Raising a lower bound a few operators at a time: the π electrons of carbonyl ylide with its C1–O and O–C3 bonds stretched to 1.50 Å

Carbonyl ylide (C₂H₄O, SMILES C=[O+][CH2-], with its heavy atoms numbered from the left), with its C1–O and O–C3 bonds stretched from 1.29 to 1.50 Å. We keep 4 electrons in 3 atom-centred combinations of RHF/def2-SVP orbitals, and freeze the other 20. They are 1 = p(C1), 2 = p(O), 3 = p(C3).

Let a_p and b_p remove an up and a down electron from orbital p, and E_pq = a_p†a_q + b_p†b_q. Then H = Σ h_pq E_pq + ½ Σ (pq|rs) (E_pq E_rs − δ_qr E_ps) is defined by these rounded integrals, with h_pq = h_qp and (pq|rs) = (qp|rs) = (rs|pq). Any others are set to zero. That can drop small repulsion integrals, apart from their mean field, which we add to h. With that and the rounding, this H is only a model of the active space. Energies are in millihartree.
h11 = −1197, h22 = −1760, h33 = −1197, h12 = −80, h13 = −14, h23 = −80
(11|11) = 566, (11|22) = 312, (11|33) = 187, (22|22) = 807, (22|33) = 312, (33|33) = 566
(12|12) = 4, (23|23) = 4
(11|12) = −4, (11|13) = 11, (11|23) = −3, (22|12) = −14, (22|13) = 7, (22|23) = −14, (33|12) = −3, (33|13) = 11, (33|23) = −4

E₀ is the lowest energy of this finite-basis H for 4 electrons with total spin 0. ⟨H⟩ is linear in the moments γ_pq = ⟨E_pq⟩ and Γ(pq|rs) = ⟨E_pq E_rs⟩ − δ_qr γ_ps, the spin-free one- and two-electron reduced density matrices (RDMs). As H is real, we can take the state to be real, with γ_pq = γ_qp and Γ(pq|rs) = Γ(rs|pq) = Γ(qp|sr). Minimizing ⟨H⟩ over all values of the moments that meet a chosen set of necessary conditions is a semidefinite program, and gives a lower bound (the variational 2-RDM method, or bootstrap).

Our operators are the excitations E_pq, the triplet excitations M_pq = √6 b_p†a_q, the singlet pairs S_pq = b_q a_p + b_p a_q, the triplet pairs T_pq = √6 a_q a_p, the hole pairs S† and T†, and c_p = √2 a_p and c†. The square roots only clear fractions. Averaging a state over all directions of its spin leaves γ and Γ unchanged, so we always do so, for trial states too. Then γ and Γ determine the averages of our operators' products. Normal ordering gives
⟨E_pq†E_rs⟩ = δ_pr γ_qs + Γ(qp|rs)
⟨M_pq†M_rs⟩ = 3δ_pr γ_qs − Γ(qp|rs) − 2Γ(qs|rp)
⟨S_pq†S_rs⟩ = Γ(pr|qs) + Γ(ps|qr)
For holes, add 2δ_pq w_rs + 2δ_rs w_pq − δ_ps w_rq − δ_rq w_ps to each Γ(pq|rs), where w = δ − γ.

The N-representability conditions that we impose are:
- Sum rules, two for the number of electrons and one for the total spin: R = Σ γ_pp − 4, R_pq = Σ_r Γ(pq|rr) − 3γ_pq and V_pq = Σ_r Γ(pr|rq) are zero.
- Box bounds: 0 ≤ γ_pp ≤ 2, 0 ≤ Γ(pp|qq) ≤ 4, and any other γ is within ±1 and Γ within ±2.
- ⟨A†A⟩ ≥ 0 for each single operator A above.
- The square O†O has ⟨O†O⟩ ≥ 0 for every real combination O of the operators in a chosen basis, so that their moment matrix ⟨A†B⟩ is positive semidefinite. It has a block for each type of operator, and the constant 1 counts as type E. Complete blocks give the P (S, T), Q (S†, T†) and G (E, M) conditions. With only two holes, Q alone would already be exact.

This H is small enough to diagonalize, so we do that first. To make a trial state, we take the main kets of the exact lowest state, and optimize and round their amplitudes. This trial state, which we don't normalize, gives an upper bound. In its kets, pq creates the singlet pair a_p†b_q† + a_q†b_p†, and pp creates a_p†b_p†.
ψ = 50|13 22⟩ − 24|11 23⟩ − 24|12 33⟩ − 12|11 22⟩ − 12|22 33⟩ − 10|11 33⟩
Its energy is U ≈ −3783.948, and its correlation energy, counted from the determinant of its most occupied natural orbitals, is 82. The orbitals hold 1.16, 1.67 and 1.16 electrons, each rounded separately. By the gap we mean U minus the lower bound, and by a gain or loss a rise or fall of the lower bound. We also solve with complete blocks beforehand, and use that bound and E₀ to judge our progress and decide when to stop.

We start with an empty basis. The bound is then −4170.

At each step we look for single operators or small groups that would rule out the current minimizer, and shortlist them, mainly by cheap estimates that use ψ. We try each candidate by solving again, and keep the one that raises the bound most per operator. Those that we show or work through are picked afterwards: the winner, and a sample that favours large gains and violations. Choices are made before rounding, and ties or very near ties are broken arbitrarily. Gains, losses and computed bounds follow from the rounded gaps, so a very small gain or loss shows as zero. Moments, matrix entries, weights and other diagnostics are each rounded from unrounded values, so they can disagree in the last digits, or show as zero when small. Numbers are computed in floating point unless they are called proved. Proved bounds are rounded outwards, and the windows between them come from the printed numbers, as do percentages. By the minimizer we mean the optimal moments, taken near their analytic centre if they aren't unique.

The dual solution is a certificate: it writes ⟨H⟩ as the bound plus nonnegative terms, such as weighted squares. A term's slack is its value in ψ, so the slacks add up to the gap and show where the bound, or ψ, falls short. In a tight certificate, an operator's square can therefore have a large weight only if the operator nearly annihilates ψ. A certificate's split into squares isn't unique, so squares that we quote in different places can come from different splits. In tables, O combines the new operators, and perhaps some already in the basis, so that its square has a negative average at the minimizer.

Step 1. The gap is 386. We try 22 candidates, and show 8.
The off-diagonal moments that lower the minimizer's energy most, relative to ψ, are γ12 = 1 (0.45 in ψ; coefficient −160 in ⟨H⟩, counting every term with this moment), γ23 = 1 (0.45 in ψ; coefficient −160 in ⟨H⟩), Γ(12|22) = 2 (0.39 in ψ; coefficient −28 in ⟨H⟩) and Γ(22|23) = 2 (0.39 in ψ; coefficient −28 in ⟨H⟩).
add | O | ⟨O†O⟩ | in ψ | gain
E21, E22 | E21 − 0.5 E22 | −2.0 | 0.40 | 57
M12, M21 | M21 − 0.8 M12 | −7.7 | 2.0 | 8
M12, M22 | M22 + 0.8 M12 | −7.7 | 0.36 | 39
M12, M22, M32 | M22 + 0.6 M12 + 0.6 M32 | −12 | 0.3 | 79
M22, M32 | M22 + 0.8 M32 | −7.7 | 0.36 | 39
T12, T13 | T13 − 0.6 T12 | −2.5 | 0.26 | 139
c1†, c2†, c3† | c2† + 0.4 c1† + 0.4 c3† | −1.0 | 0.02 | 239
c2†, c3† | c2† + 0.6 c3† | −0.84 | 0.088 | 139
We keep c1†, c2† and c3†. The operator c1† + 1.7 c2† puts an electron into the bonding combination of p(C1) and p(O), φ1 + 1.7φ2 (where φ_p is orbital p), which already holds 1.94 electrons. So its square averages to only 0.25 in ψ, against 0.84 for c1† alone. The new certificate has c1† in the square of c2† + 0.74 c1† − 0.08 c3†, with weight 121.

Step 2. The gap is 147.2. We try 22 candidates, and show 10.
Off the diagonal, the energy is lowered most by Γ(12|22) = 2 (0.39 in ψ; coefficient −28 in ⟨H⟩), Γ(22|23) = 2 (0.39 in ψ; coefficient −28 in ⟨H⟩) and Γ(11|13) = −1 (−0.31 in ψ; coefficient 22 in ⟨H⟩).
The minimizer has Γ(12|22) = 2 (0.39 in ψ; coefficient −28 in ⟨H⟩), γ11 = 1.18, γ12 = 0.54, γ22 = 1.64, Γ(11|22) = 1.82, Γ(12|21) = −0.64 and Γ(22|22) = 1.29. For O = M21 + 0.9 M22,
⟨O†O⟩ = [3γ11 − 2Γ(11|22) − Γ(12|21)] + 0.81[3γ22 − 3Γ(22|22)] + 1.8[3γ12 − 3Γ(12|22)] = 0.54 + 0.85 − 7.88 = −6.49, against 1.6 in ψ.
Adding M21 and M22 would constrain Γ(12|22), whose box-bound term has slack 32. They gain 23.4.
Other candidates:
add | O | ⟨O†O⟩ | in ψ | gain
E21, E22 | E21 − 0.6 E22 | −1.5 | 0.57 | 24.5
E22, E23 | E23 − 0.6 E22 | −1.5 | 0.57 | 24.5
M12, M22, M32 | M22 + 0.7 M12 + 0.7 M32 | −15 | 0.6 | 68.8
M21, M23 | M21 + M23 | −6.0 | 0.16 | 8.0
M22, M32 | M22 + 0.9 M32 | −8.2 | 0.48 | 30.4
M23, M32 | M23 − 0.9 M32 | −8.7 | 2.4 | 6.6
S12, S22 | S12 − 0.8 S22 | −3.6 | 1.7 | 22.2
S12†, S22† | S22† − 0.9 S12† | −5.0 | 0.52 | 28.7
S22†, S33† | S22† + S33† | −8.0 | 0.25 | 8.0
We keep M12, M22 and M32. The operator M12 + 1.7 M22 puts an electron into the bonding combination of p(C1) and p(O), φ1 + 1.7φ2, which already holds 1.94 electrons. So its square averages to only 0.71 in ψ, against 2.1 for M12 alone. The new certificate has M12 in the square of M22 + 0.4 M12 + 0.4 M32, with weight 8.3, and its cross terms with M12 supply −20 of the coefficient −28 of Γ(12|22) in ⟨H⟩.

Step 3. The gap is 78.4. We try 22 candidates, and show 8.
Slack in each block or other part of the certificate, leaving out any that rounds to zero: box bounds 21, single operators 19, c† 38.
Terms with most slack, taking at most one from each block: the square of c1† − c3† with weight 45 has 34; 4.0(2 + Γ(12|12)) has 8.
(a) The minimizer has Γ(12|31) = −2 (−0.76 in ψ; coefficient 0 in ⟨H⟩), γ11 = 1.19, Γ(12|21) = −0.63 and Γ(13|31) = 0.26. For O = E21 + 0.8 E31,
⟨O†O⟩ = [γ11 + Γ(12|21)] + 0.64[γ11 + Γ(13|31)] + 1.6Γ(12|31) = 0.56 + 0.93 − 3.20 = −1.71, against 0.21 in ψ.
Adding E21 and E31 gains 2.2.
(b) The minimizer has Γ(12|12) = −2 (0.03 in ψ; coefficient 4 in ⟨H⟩), γ22 = 1.63 and Γ(11|22) = 1.81. For O = M21 − 0.9 M12,
⟨O†O⟩ = [3γ11 − 2Γ(11|22) − Γ(12|21)] + 0.81[3γ22 − 2Γ(11|22) − Γ(12|21)] + 5.4Γ(12|12) = 0.58 + 1.54 − 10.80 = −8.68, against 2.4 in ψ.
Adding M21 gains 7.9.
(c) The minimizer has Γ(11|23) = −0.35 (0.59 in ψ; coefficient −6 in ⟨H⟩) and Γ(12|33) = −0.35 (0.59 in ψ; coefficient −6 in ⟨H⟩). For A = M21, B = M23, C = M13 and D = M31,
⟨A†A⟩ = 3γ11 − 2Γ(11|22) − Γ(12|21) = 0.56
⟨A†B⟩ = 3γ13 − Γ(12|23) − 2Γ(13|22) = −0.83, ⟨B†B⟩ = 3γ33 − 2Γ(22|33) − Γ(23|32) = 0.56
⟨A†C⟩ = −3Γ(12|13) = 0, ⟨B†C⟩ = −2Γ(12|33) − Γ(13|32) = 2.70, ⟨C†C⟩ = 3γ33 − 2Γ(11|33) − Γ(13|31) = 0.56
⟨A†D⟩ = −2Γ(11|23) − Γ(12|31) = 2.70, ⟨B†D⟩ = −3Γ(13|23) = 0, ⟨C†D⟩ = −3Γ(13|13) = 0, ⟨D†D⟩ = 3γ11 − 2Γ(11|33) − Γ(13|31) = 0.56
So O = A + B − 0.9C − 0.9D has ⟨O†O⟩ = −9.4, against 1.6 in ψ.
Adding M13, M21, M23 and M31 gains 53.7.
Gains from other candidates: E12 and E21 → 4.8; E23 and E32 → 4.8; M23 → 7.9; M31 → 2.2; S22 and S33 → 5.0.
We keep M13, M21, M23 and M31. To see why M13 and M12 go together, note that M13|12 33⟩ = −M12|13 22⟩. These kets have amplitudes −24 and 50 in ψ, so they cancel in M13 − 0.48 M12. Its square averages to 0.14 in ψ, against 0.56 for M13 alone. The new certificate has M13 in the square of M13 − 0.48 M12 + 0.47 M23 − 0.23 M22 + …, with weight 56, and its cross terms with M13 supply all of the coefficient −160 of γ23 in ⟨H⟩.

If a square averages to −v at the minimizer, forcing it up to zero should raise the bound by about kv²/2, where k is its stiffness. A new operator often gains more than that, since it allows other squares too. One extra solve gives the stiffness of every square: 1/k = gᵀ(∇²Φ)⁻¹g, where g is the gradient of that average with respect to the independent moments, and Φ = −μ Σ log det is the interior-point solver's barrier, summed over the blocks and scalar inequalities, at the central path's point with μ = gap/200. These estimates can be a poor guide, so we leave them out at steps where box bounds account for much of the gap, and out of a step's table, or its set of worked examples, if that has an estimate far above the gap.

Step 4. The gap is 24.67. We try 19 candidates, and show 10.
Terms with most slack: the square of M12 − M32 − 0.84 M21 + 0.84 M23 + … with weight 6.7 has 18; the square of S22† with weight 77 has 4.0.
(a) The minimizer has γ11 = 1.196 (1.163 in ψ), γ33 = 1.196 (1.163 in ψ), Γ(11|11) = 0.392, Γ(13|13) = 0.018 and Γ(33|33) = 0.392. For O = S11† − S33†,
⟨O†O⟩ = [4 − 4γ11 + 2Γ(11|11)] + [4 − 4γ33 + 2Γ(33|33)] − 4Γ(13|13) = 0.000 + 0.000 − 0.072 = −0.072, against 0 in ψ.
Adding S11† and S33† would give the enlarged matrix the lowest eigenvalue −0.035, whose eigenvector's square has stiffness 1700, which suggests a gain of 1.0. They gain 1.11.
(b) The minimizer has Γ(12|32) = 0.23 (0.13 in ψ; coefficient 0 in ⟨H⟩) and γ13 = −0.56 (−0.46 in ψ; coefficient −28 in ⟨H⟩). For A = M23, B = M12, C = M13 and D = M11,
⟨A†A⟩ = 3γ33 − 2Γ(22|33) − Γ(23|32) = 0.59
⟨A†B⟩ = −3Γ(12|32) = −0.69, ⟨B†B⟩ = 3γ22 − 2Γ(11|22) − Γ(12|21) = 1.83
⟨A†C⟩ = −2Γ(12|33) − Γ(13|32) = −0.53, ⟨B†C⟩ = 3γ23 − 2Γ(11|23) − Γ(12|31) = 0.95, ⟨C†C⟩ = 3γ33 − 2Γ(11|33) − Γ(13|31) = 0.59
⟨A†D⟩ = −Γ(11|23) − 2Γ(12|31) = 0.95, ⟨B†D⟩ = 3γ12 − 3Γ(11|12) = 0.31, ⟨C†D⟩ = 3γ13 − 3Γ(11|13) = −0.59, ⟨D†D⟩ = 3γ11 − 3Γ(11|11) = 2.41
So O = A + 0.9B − 0.9C − 0.7D has ⟨O†O⟩ = −0.56, against 0.17 in ψ.
Adding M11 would give eigenvalue −0.32 and stiffness 120, so we expect 6.1. It gains 10.28.
(c) The minimizer has Γ(22|22) = 1.217 (1.37 in ψ), Γ(12|32) = 0.23 (0.13 in ψ; coefficient 0 in ⟨H⟩), γ22 = 1.608, Γ(11|33) = 1.39 and Γ(13|31) = 0.22. For O = S22† − 0.3 S13†,
⟨O†O⟩ = [4 − 4γ22 + 2Γ(22|22)] + 0.09[2 − γ11 − γ33 + Γ(11|33) + Γ(13|31)] − 1.2Γ(12|32) = 0.002 + 0.110 − 0.276 = −0.164, against 0.013 in ψ.
Adding S13† and S22† would give eigenvalue −0.15 and stiffness 1400, so we expect 16. They gain 16.33.
Gains from other candidates: M33 → 10.28; S11† and S22† → 1.91; S12† and S33† → 3.75; S13† and S33† → 0.00; S22† and S23† → 3.08; S22† and S33† → 1.91; S23† and S33† → 4.71.
We keep M11, which flips the spin in p(C1). The operator M11 + 1.7 M21 puts an electron into the bonding combination of p(C1) and p(O), φ1 + 1.7φ2, which already holds 1.94 electrons. So its square averages to only 0.10 in ψ, against 2.4 for M11 alone. The new certificate has M11 in the square of M11 + 0.72 M13 − 0.72 M31 − 0.69 M12 + 0.66 M21 + …, with weight 9.2, and its cross terms with M11 supply −38 of the coefficient −160 of γ12 in ⟨H⟩.

Step 5. The gap is 14.39. We try 15 candidates, and show 10.
Slack by part: single operators 7.1, M 7.3.
Terms with most slack: the square of M21 − M23 + 0.6 M11 − 0.5 M13 + … with weight 13 has 5.3; the square of S22† with weight 85 has 4.4; the square of S11† with weight 18 has 1.4.
(a) The minimizer has γ33 = 1.216 (1.16 in ψ), γ11 = 1.22, γ22 = 1.57, Γ(11|22) = 1.78, Γ(12|21) = −0.57, Γ(13|23) = −0.105 and Γ(33|33) = 0.433. For O = S33† + 0.4 S12†,
⟨O†O⟩ = [4 − 4γ33 + 2Γ(33|33)] + 0.16[2 − γ11 − γ22 + Γ(11|22) + Γ(12|21)] + 1.6Γ(13|23) = 0.002 + 0.067 − 0.168 = −0.099, against 0.003 in ψ.
Adding S12† and S33† would give eigenvalue −0.085 and stiffness 1900, so we expect 6.9. They gain 4.18.
(b) The minimizer has Γ(22|22) = 1.134 (1.37 in ψ), γ22 = 1.567, Γ(11|33) = 1.43, Γ(12|32) = 0.20 and Γ(13|31) = 0.13. For O = S22† − 0.3 S13†,
⟨O†O⟩ = [4 − 4γ22 + 2Γ(22|22)] + 0.09[2 − γ11 − γ33 + Γ(11|33) + Γ(13|31)] − 1.2Γ(12|32) = 0.000 + 0.101 − 0.240 = −0.139, against 0.013 in ψ.
Adding S13† and S22† would give eigenvalue −0.12 and stiffness 4100, so we expect 30, except that a gain can't exceed the gap. They gain 14.05.
Gains from other candidates: S11† and S13† → 6.92; S11†, S13† and S22† → 14.14; S11† and S33† → 2.05; S12† and S22† → 4.44; S13†, S22† and S33† → 14.14; S13† and S33† → 6.92; S22† and S23† → 4.44; S23† and S33† → 4.78.
We keep S13† and S22†. Note that S22†|11 33⟩ = −S13†|13 22⟩. These kets have amplitudes −10 and 50 in ψ, so they cancel in S22† − 0.2 S13†. Its square averages to 0 in ψ, against 0.052 for S22† alone. The new certificate has S13† in the square of S22† − 0.2 S13†, with weight 188.

Step 6. The gap is 0.341. We try 7 candidates, and show 4.
Slack by part: M 0.340, S† 0.001.
(a) The minimizer has Γ(22|22) = 1.33 (1.37 in ψ) and Γ(23|23) = 0.018 (0.031 in ψ; coefficient 4 in ⟨H⟩). For A = S33†, B = S22† and C = S13†,
⟨A†A⟩ = 4 − 4γ33 + 2Γ(33|33) = 0.064
⟨A†B⟩ = 2Γ(23|23) = 0.035, ⟨B†B⟩ = 4 − 4γ22 + 2Γ(22|22) = 0.050
⟨A†C⟩ = −2γ13 + 2Γ(13|33) = 0.305, ⟨B†C⟩ = 2Γ(12|32) = 0.251, ⟨C†C⟩ = 2 − γ11 − γ33 + Γ(11|33) + Γ(13|31) = 1.27
So O = A + 0.8B − 0.4C has ⟨O†O⟩ = −0.049, against 0 in ψ.
Adding S33† would give eigenvalue −0.028 and stiffness 230, so we expect 0.090. It gains 0.087.
(b) The minimizer has γ11 = 1.173 (1.163 in ψ) and Γ(13|23) = −0.086 (−0.075 in ψ; coefficient 0 in ⟨H⟩). For A = S11†, B = S12† and C = S33†,
⟨A†A⟩ = 4 − 4γ11 + 2Γ(11|11) = 0.06
⟨A†B⟩ = −2γ12 + 2Γ(11|12) = −0.172, ⟨B†B⟩ = 2 − γ11 − γ22 + Γ(11|22) + Γ(12|21) = 0.32
⟨A†C⟩ = 2Γ(13|13) = 0.064, ⟨B†C⟩ = 2Γ(13|23) = −0.172, ⟨C†C⟩ = 4 − 4γ33 + 2Γ(33|33) = 0.06
So O = A + B + C has ⟨O†O⟩ = −0.12, against 0 in ψ.
Adding S11†, S12† and S33† would give eigenvalue −0.054 and stiffness 200, so we expect 0.29. They gain 0.314, and separately they gain 0.087, 0.004 and 0.087.
Gains from other candidates: S11† → 0.087; S11†, S23† and S33† → 0.314.
We keep S11†, S12† and S33†. The operator S12† + 1.7 S22† puts an electron into the bonding combination of p(C1) and p(O), φ1 + 1.7φ2, which already holds 1.94 electrons. So its square averages to only 0.025 in ψ, against 0.30 for S12† alone. The new certificate has S12† in the square of S12† + 0.57 S11† + 0.41 S22† + 0.23 S13† + …, with weight 54, and its cross terms with S12† supply −24 of the coefficient −160 of γ23 in ⟨H⟩.

With 16 operators added, the bound is −3783.975 and the gap is 0.027. We stop here, because little is left to gain in this way.

Completing every block, which gives all of P, Q and G, would leave a gap of 0.027. Adding the T1 and T2 conditions as well, ⟨O†O + OO†⟩ ≥ 0 for every cubic O, would leave 0.027.

To see which of the first 5 choices still matter, we take each out of the final basis in turn:
operators | gain when added | loss if removed now
c1†, c2†, c3† | 239 | 0.000
M12, M22, M32 | 68.8 | 41.5
M13, M21, M23, M31 | 53.7 | 51.9
M11 | 10.28 | 0.000
S13†, S22† | 14.05 | 2.878

A cheaper search takes the candidate with the highest score per operator at each step, without trying the others. Let −v be the lowest eigenvalue that the candidate's block would have at the minimizer, and s the average in ψ of that eigenvector's square. To offset the factors √6, we divide the violations in blocks M, T and T† by 3 before comparing them. From the same start, each score picks up to 13 operators, and stops sooner if it finds no candidate that fits. These are its picks, and the gap after each:
By the violation v: S11† and S22† → 378; S33† → 370; S12† → 350; S23† → 322; S13† → 0.027.
By the relative violation v/(v + s): S12† and S23† → 378; S13† → 374; S11† → 335; S22† → 167.5; S33† → 0.027.
By their product v²/(v + s): S11† and S22† → 378; S33† → 370; S12† → 350; S23† → 322; S13† → 0.027.
The search above left 0.341 after 13 operators.

For a proof in whole numbers, we take the conditions that we chose, and leave out operators or split blocks wherever that loses little. We then search for whole numbers near their sum-of-squares certificate for 100⟨H⟩, by lattice reduction and simulated annealing, having found nothing good enough for 4⟨H⟩, 10⟨H⟩, 20⟨H⟩ or 40⟨H⟩. Each Gram matrix Z below is given by its lower triangle. It is positive semidefinite, since in Gaussian elimination every pivot is positive, and so Σ Z_AB ⟨A†B⟩ ≥ 0.

M31: 6268
M22: −1556 2084
M21: 2030 −1285 1948
M23: 0 −970 1498 1928
M32: −3150 1303 −1089 −67 1782
M12: 0 499 −54 −59 191 184
M11: −558 225 −282 −211 277 0 104
Pivots: 6268, 1698, 931, 186, 0.06, 0.07, 0.18

S22†: 16086
S11†: 19 11799
S12†: 2996 4252 9951
S13†: −1722 −837 3194 2095
Pivots: 16086, 11799, 7863, 0.30

Sum rules: −60692 R + 8242 R11 − 13200 R12 + 5046 R13 + 17721 R22 + 1264 R23 + 20899 R33 − 3228 V11 − 6300 V12 − 2846 V13 − 3291 V22 − 2064 V23 + 7401 V33
Subtract the averages of all these from 100⟨H⟩. For example, these coefficients of 100⟨H⟩ split as follows:
γ12: −16000 = −26610 (M) − 28992 (S†) + 39600 (sum rules) + 2 (remainder)
γ13: −2800 = 8988 (M) + 3348 (S†) − 15138 (sum rules) + 2 (remainder)
γ23: −16000 = −5820 (M) − 6388 (S†) − 3792 (sum rules)
Γ(12|22): −2800 = 4716 (M) + 11984 (S†) − 19500 (sum rules)
Γ(13|22): 1400 = −3644 (M) + 5046 (sum rules) − 2 (remainder)
The remainder is −378400 + 2γ12 + 2γ13 − 2Γ(13|22) − 2Γ(22|23) − 2Γ(23|23), which by the box bounds is at least −378416.
So E₀ ≥ −378416/100. The computed bound was −3783.975, so this shorter proof gives up 0.185.

With the trial state, we have proved −3784.160 ≤ E₀ ≤ −3783.947, a window of 0.213, or 0.26% of ψ's correlation energy. Our earlier diagonalization gave E₀ ≈ −3783.975, so the lower bound is off by 0.185 and the upper by 0.028.